Bounds on the magnetization of the Hubbard model on a chain with triangles and four sites per cell at n = 1

Spin-½ electrons move on an infinite one-dimensional lattice with sites A, B, C and D in each cell. Each cell's bonds, with the far end's cell offset in brackets, are of four types:
  α: A–B, A–C
  β: A–D
  γ: B–C
  δ: A–A(1)
Coordination numbers are 5 for A, 2 for B and C, and 1 for D.

  H = −Σ_bonds t T_ij + Σ_sites U d_i,

with T_ij = Σ_σ (c†_iσ c_jσ + h.c.), n_i = n_i↑ + n_i↓ and d_i = n_i↑ n_i↓. Here t = 1 and U = 10. There is n = 1 electron per site. Let m be twice the total Sᶻ per site, and e(m) the lowest energy per site at that m. How large can m be in a ground state, with and without a field term −b m?

Bounds are rounded outwards (lower ones down, upper ones up), and the lines' intercepts down. Percentages come from the printed numbers, and the percentage of saturation is rounded up.

Lower bounds come from Anderson's argument. In a symmetry-averaged state equivalent terms have equal means, so one cell of H − μ Σ n_i − 2bSᶻ has the same mean as any cluster operator h with the same total coefficient for each type of term. That mean is at least the lowest level of h over all particle numbers, or the sum of these if several clusters share h. The equivalent sites are B ~ C. The coefficients are optimized on the sites A0 B0 C0 D0 (I) and A0 B0 C0 A1 (II), and then on A0 B0 C0 A1 B1 C1 D1 A2, there with T_ij and S_i·S_j allowed on further pairs (S_i the spin at i), in 19 s a point. Sites are named by position, so B1 is site B of cell 1. Upper bounds are from matrix-product states of bond dimension up to 56. The gap between the two is given relative to the energy 0.2779 that the lowest trial state gains over uncorrelated sites, filled at random so as to minimize just the on-site terms. These have energy 0.

At m = 1/4, with sites numbered from 1 as listed, the coefficients on four sites, at μ = 5.39 and b = 0.18, round to
  h on I = −0.24(T_12 + T_13)/2 − T_14 − 0.1 T_23 + 0.21 d_1 + 1.95(d_2 + d_3)/2 + 10 d_4 − 0.45 n_1 − 1.63(n_2 + n_3)/2 − 5.39 n_4 − 0.41 Sᶻ_1 − 0.06(Sᶻ_2 + Sᶻ_3)/2 − 0.36 Sᶻ_4.
  h on II = −1.76(T_12 + T_13)/2 − 0.9 T_23 − T_14 + 10.54 d_1 − 0.75 d_4 + 18.05(d_2 + d_3)/2 − 5.33 n_1 + 0.39 n_4 − 9.15(n_2 + n_3)/2 − 0.06 Sᶻ_1 + 0.11 Sᶻ_4 − 0.66(Sᶻ_2 + Sᶻ_3)/2.
With 0, 1, 2, … electrons the lowest levels are about 0.00, −5.77, −6.75, −7.59, −8.227, −8.221, −8.04, −7.77, −2.78 on I; 0.00, −6.82, −12.13, −15.354, −15.350, −15.345, −11.91, −6.40, −0.34 on II. The proved minima give e ≥ [−8.2268 − 15.3539 + 5.39 × 4 + 0.18]/4 ≥ −0.4602. A separate certificate, not shown, has less rounded coefficients, and its own minima over all particle numbers give −0.4588.

At m = 5/6, the coefficients on four sites, at μ = 4.9 and b = 1.11, round to
  h on I = −T_14 − 0.05 d_1 + 10 d_4 + 0.02 n_1 − 4.9 n_4 − 0.37 Sᶻ_1 − 2.22 Sᶻ_4.
  h on II = −2(T_12 + T_13)/2 − T_23 − T_14 + 10.4 d_1 − 0.35 d_4 + 20(d_2 + d_3)/2 − 5.09 n_1 + 0.17 n_4 − 9.8(n_2 + n_3)/2 − 1.13 Sᶻ_1 − 0.72 Sᶻ_4 − 4.44(Sᶻ_2 + Sᶻ_3)/2.
The levels are about 0.00, −6.176, −6.177, −6.181, −6.181, −6.181, −6.181, −6.181, 0.19 on I; 0.00, −7.94, −12.95, −17.861, −17.865, −17.867, −13.69, −6.60, 0.61 on II. The proved minima give e ≥ [−6.1809 − 17.8671 + 4.9 × 4 + 1.11 × 10/3]/4 = −0.1870. A separate certificate with less rounded coefficients gives −0.1851.

The table's other lower bounds, including all those on 8 sites, come from separate certificates that are not shown. Unless stated otherwise, what follows uses the better lower bound in each row. Full polarization is m = 1. Each certificate holds at every m, as a line of slope b below e(m).
m | lower bound, 4 sites | lower bound, 8 sites | upper bound | gap | the better bound's line
0 | −0.5008 | −0.2918 | −0.2779 | 5.0% | −0.2918
1/4 | −0.4588 | −0.2738 | −0.2529 | 7.5% | −0.3056 + 0.127m
1/2 | −0.4095 | −0.2387 | −0.2205 | 6.5% | −0.3277 + 0.178m
2/3 | −0.3412 | −0.2048 | −0.1830 | 7.8% | −0.3855 + 0.271m
3/4 | −0.2777 | −0.1768 | −0.1551 | 7.8% | −0.4828 + 0.408m
5/6 | −0.1851 | −0.1342 | −0.1133 | 7.5% | −0.8051 + 0.805m
The fully polarized state is a single product state, with e(1) = 0 exactly.

Without a field, no line may lie above a trial energy at the ground state's m. Here the state with m = 0 reaches −0.2779, so m ≤ (−0.2779 + 0.3056)/0.127 ≤ 0.22. That is 22% of saturation at most. By convexity and spin reversal e(0) is the minimum, so full polarization costs at least 0.0000 + 0.2779 = 0.2779 and at most 0.0000 + 0.2918 = 0.2918 per site. To beat the state with m = 5/6, saturation needs b ≥ (0.0000 + 0.1133)/(1/6) ≥ 0.679.

In a field, m minimizes e − bm. A line a + sm and a trial value Φ of e − bm then require a + (s − b)m ≤ Φ.
  At b = 0.2 the state with m = 1/2 reaches −0.3205, so m ≥ (−0.3205 + 0.3056)/(0.127 − 0.2) ≥ 0.20 and m ≤ (−0.3205 + 0.4828)/(0.408 − 0.2) ≤ 0.79.
  At b = 0.3 the state with m = 2/3 reaches −0.3830, so m ≥ (−0.3830 + 0.3277)/(0.178 − 0.3) ≥ 0.45 and m ≤ (−0.3830 + 0.8051)/(0.805 − 0.3) ≤ 0.84.
  At b = 0.5 the state with m = 3/4 reaches −0.5301, so m ≥ (−0.5301 + 0.3855)/(0.271 − 0.5) ≥ 0.63 and m ≤ (−0.5301 + 0.8051)/(0.805 − 0.5) ≤ 0.91.
  At b = 0.6 the state with m = 5/6 reaches −0.6133, so m ≥ (−0.6133 + 0.3855)/(0.271 − 0.6) ≥ 0.69 and m ≤ (−0.6133 + 0.8051)/(0.805 − 0.6) ≤ 0.94.

Convexity also brackets the field that holds a given m between chords:
  m = 1/4: b ≥ (−0.2738 + 0.2779)/0.25 ≥ 0.01 and b ≤ (−0.2205 + 0.2738)/0.25 ≤ 0.22
  m = 1/2: b ≥ (−0.2387 + 0.2779)/0.5 ≥ 0.07 and b ≤ (−0.1830 + 0.2387)/(1/6) ≤ 0.34
  m = 2/3: b ≥ (−0.2048 + 0.2529)/(5/12) ≥ 0.11 and b ≤ (−0.1133 + 0.2048)/(1/6) ≤ 0.55
  m = 3/4: b ≥ (−0.1768 + 0.2205)/0.25 ≥ 0.17 and b ≤ (0.0000 + 0.1768)/0.25 ≤ 0.71
  m = 5/6: b ≥ (−0.1342 + 0.1830)/(1/6) ≥ 0.29 and b ≤ (0.0000 + 0.1342)/(1/6) ≤ 0.81